Seven neutrons in the 0k17/2 shell with an attraction in J = 14 pairs alone: bounds on the lowest I = 3/2 level

Seven neutrons occupy one j = 17/2 orbit, a finite basis of 18 states. In MeV,
H = −n₁₄,
where n_J counts the pairs of angular momentum J = 0, 2, …, 16. The lowest level thus has as many J = 14 pairs as its quantum numbers permit. Bound E, the lowest of the 16 levels with total spin I = 3/2.

Bounds are rounded outwards (lower ones down, upper ones up), and the certificate's collected terms down. Gaps and percentages come from the printed numbers.

⟨H⟩ depends only on the mean n_J ≥ 0, so minimizing it under any conditions that every state obeys bounds E from below. There are 7·6/2 = 21 pairs, so E ≥ 21·(−1) = −21. Written as a sum over pairs, I² fixes X = 6 n₂ + 20 n₄ + 42 n₆ + 72 n₈ + 110 n₁₀ + 156 n₁₂ + 210 n₁₄ + 272 n₁₆ at I(I + 1) + 7·5·j(j + 1) = 15/4 + 11305/4 = 2830. These sum rules give −13.48, at n₀ = 158/21 and n₁₄ = 283/21.

The square of the rank-k multipole operator (k = 2, …, 17) can't be negative. Recoupled into pairs, it is G_k = 7 + 2 Σ R_k(J) n_J ≥ 0, with R_k(J) = −18{17/2 17/2 J; 17/2 17/2 k} (a 6j symbol). With v particles unpaired (the seniority), the quasi-spin Casimir gives n₀ = (7 − v)(13 − v)/36. The levels divide into 1 with v = 3, 4 with v = 5 and 11 with v = 7, so n₀ ≤ 10/9.

Of these 17 inequalities the minimum violates eight. Each step imposes the violated one that raises the bound most. Only the closest runners-up are named, and bounds come from the unrounded minima.
1. G₃ = 7 − (9044 n₀ + 7091 n₂ + 3241 n₄ − 994 n₆ − 3766 n₈ − 3595 n₁₀ − 329 n₁₂ + 3640 n₁₄ + 1904 n₁₆)/4522 is −18.9 there. Imposing G₃ ≥ 0 gives E ≥ −11.54, at n₆ ≈ 9.13, n₈ ≈ 0.335 and n₁₄ ≈ 11.54. In its place, G₁₇ (which was −8.0) would give −12.85, G₉ (which was −18) would give −13.27 and n₀ ≤ 10/9 would give −13.29.
2. G₉ = 7 − (222870 n₀ − 47265 n₂ − 38985 n₄ + 72885 n₆ − 66921 n₈ + 48371 n₁₀ − 43813 n₁₂ + 78416 n₁₄ + 11084 n₁₆)/111435 is −6.89 there. Imposing G₉ ≥ 0 gives E ≥ −11.26, at n₄ ≈ 2.55, n₆ ≈ 3.42, n₈ ≈ 3.77 and n₁₄ ≈ 11.26.
3. G₈ = 7 + (74290 n₀ − 3335 n₂ − 26795 n₄ + 23035 n₆ − 2291 n₈ − 14603 n₁₀ + 21553 n₁₂ − 23888 n₁₄ − 8636 n₁₆)/37145 is −0.19 there. Imposing G₈ ≥ 0 gives E ≥ −11.25, at n₂ ≈ 0.159, n₄ ≈ 2.30, n₆ ≈ 3.46, n₈ ≈ 3.83 and n₁₄ ≈ 11.25.
Now all 17 hold. For a certificate, subtract the conditions with rounded multipliers, collect terms, and give all 21 pairs the lowest coefficient:
H ≥ H − 0.125 G₃ − 0.0818 G₉ − 0.0525 G₈ + 0.00477 (X − 2830)
≥ −15.3142 + 0.3086 n₀ + 0.1946 n₂ + 0.1942 n₄ + 0.1938 n₆ + 0.1934 n₈ + 0.4814 n₁₀ + 0.6724 n₁₂ + 0.1936 n₁₄ + 1.3704 n₁₆
≥ −15.3142 + 21·0.1934 ≥ −11.26. The unrounded certificate, which isn't printed, proves the stronger −11.25.
Leaving out one group at a time, the linear program falls to −13.04 without the odd-rank G_k and to −11.26 without the even-rank G_k, and can spare seniority.

Trial states in this sector bound E from above. The one of seniority 3, with n_J ≈ 1.11, 0.55, 0.80, 2.33, 3.07, 2.84, 4.11, 2.31, 3.87, gives E ≤ −2.31. One of greatest G₂, with n_J ≈ 0.10, 1.62, 1.87, 2.97, 2.90, 1.66, 2.16, 2.71, 5.00, gives E ≤ −2.71. The best I = 3/2 vector in 1,109 determinants (0.3 s), with n_J ≈ 0.04, 0.47, 1.34, 3.03, 2.82, 2.68, 2.87, 6.12, 1.63, gives E ≤ −6.11. The best vector's excess of 5.15 MeV over −11.26 comes from the certificate's terms (multiplier times value in the unrounded state), led by 1.177·1.63 for n₁₆ (37%), 0.479·2.87 for n₁₂ (27%), 0.288·2.68 for n₁₀ (15%), 0.125·4.95 for G₃ (12%) and 0.0818·2.79 for G₉ (4%).

For O of the form a†a†a† (T1) or a†a†a (T2), the three-body terms of O†O + OO† ≥ 0 cancel, which leaves 46 matrix conditions on the n_J, of size ≤ 9. Step 3 violates 24, above all T2 at rank 3/2. That one implies 171 n₀ + 4 n₂ − 29 n₄ + 69 n₆ + 22 n₈ + 28 n₁₀ + 67 n₁₂ − 45 n₁₄ − 8 n₁₆ ≥ 0, where step 3 has −249, and this cut alone gives −10.67. With all 46, a minimum (uncertified) has n_J ≈ 0.00, 0.24, 1.39, 3.59, 3.12, 0.90, 2.64, 9.11, 0.00.
conditions | E ≥ | gap | time
sum rules | −13.48 | 346% | <1 ms
linear program | −11.25 | 241% | 3 ms
+ T1 | −10.63 | 212% | 40 ms
+ T2 | −9.12 | 141% | 0.1 s
Gaps to the upper bound are shares of the 2.13 MeV of binding below −3.98, the mean energy of all states. So −9.12 ≤ E ≤ −6.11 MeV, with the lower bound from the T2 row, whose own certificate isn't printed.

Nearby spins have these numbers of levels, two lower bounds and upper bound.
I | levels | linear program | + T1, T2 | E ≤
1/2 | 8 | −11.24 | −9.10 | −6.14
3/2 | 16 | −11.25 | −9.12 | −6.11
5/2 | 24 | −11.28 | −9.11 | −6.95
7/2 | 31 | −11.31 | −9.10 | −7.47
9/2 | 38 | −11.35 | −9.09 | −6.99
11/2 | 43 | −11.40 | −9.07 | −6.67
13/2 | 49 | −11.47 | −9.06 | −7.37
15/2 | 52 | −11.54 | −9.04 | −7.35
A further trial vector, of unrestricted spin, puts the ground state at or below −7.57. Run on all 38 possible spins, listed or not, the linear program excludes none. Adding T1 and T2 leaves I ≤ 57/2, the least bound among the rest being −7.46 at I = 59/2.